Temple and Schur bounds for Fe₃ as a sulfide-bridged linear trimer

Sites 1, 3 are Fe³⁺ (s = 5/2); site 2 is Fe²⁺ (s = 2). H = Σ J Sᵢ·Sⱼ over 3 bonds (model values, cm⁻¹):
J = 150 on 1–3
J = 80 on 1–2
J = 70 on 2–3
Bound E(S), the lowest energy of total spin S, and find the ground state's spin.

Bounds are rounded outwards (lower ones down, upper ones up), and the terms of Schur's sum are rounded up. Errors and differences come from the printed numbers.

With S(…) summing spins, H is H₀ = 150 S₁·S₃ + 70 S(1,3)·S₂ plus V = 10 S₁·S₂. If S(1,3) has spin a, H₀ has Kambe's levels ε = 40 a(a+1) + 35 S(S+1) − 1522.5. Also 10 S₁·S₂ ≥ −10×2×(5/2 + 1) = −70.

By Weyl, a sector's nth level is at least its nth ε − 70; ρ is this bound for n = 2. Its first Kambe state has ⟨H⟩ = η ≥ E, where each bond of V adds J × projection factors × the dot product of the groups it joins. V's squared elements w to other states follow from 6j symbols, and only nonzero ones are listed. Temple gives E ≥ η − Σw/(ρ − η) if η < ρ. The Schur complement gives E ≥ L if L < ρ and Σ w/(ε − 70 − L) ≤ η − L.

S = 1, 3 multiplets: a = 1 at ε = −1372.5, 2 at −1212.5, 3 at −972.5.
  η = −1372.5 + 10×(1/2)×(−3) = −1387.5, and ρ = −1282.5.
  To a = 2 at −1212.5: w = 10²×24/5 = 480
  Temple: E ≥ −1387.5 − 480/105 ≥ −1392.08.
  Schur: L = −1391.89 works, as 480/109.39 ≤ 4.388 ≤ 4.39.

S = 0, 1 multiplet: a = 2 at ε = −1282.5.
  η = −1282.5 + 10×(1/2)×(−6) = −1312.5, which is E.

S = 2, 5 multiplets: a = 0 at ε = −1312.5, 1 at −1232.5, 2 at −1072.5, 3 at −832.5, …
  η = −1312.5 + 0 = −1312.5, and ρ = −1302.5.
  To a = 1 at −1232.5: w = 10²×35/2 = 1750
  Temple: E ≥ −1312.5 − 1750/10 ≥ −1487.50, worse than Weyl's −1382.5.
  Schur: L = −1349.64 works, as 1750/47.14 ≤ 37.124 ≤ 37.14.

Diagonalization certifies −1390.6489 ≤ E(1) ≤ −1390.6488. Errors from that upper end, relative to η − E ≈ −1387.5 + 1390.6488 = 3.1488, with Schur and Ritz keeping the lowest Kambe states exactly:
  Weyl: ≥ −1442.5 (1647%)
  Temple: ≥ −1392.08 (45%)
  1 state: ≥ −1391.89 (39%), ≤ −1387.5 (100%)
  2 states: ≥ −1390.6502 (0.044%), ≤ −1390.634 (0.47%)
Second-order perturbation theory, −1387.5 − 480/160 ≈ −1390.50, is too high by 4.7% of η − E.

For other spins Weyl gives E(3) ≥ −1092.5 from a = 1, E(4) ≥ −652.5 from a = 2, E(5) ≥ −62.5 from a = 3, and no less for the rest. So S = 1 is lowest, by between −1349.64 + 1390.6488 = 41.0088 and −1312.5 + 1390.6489 = 78.1489 cm⁻¹.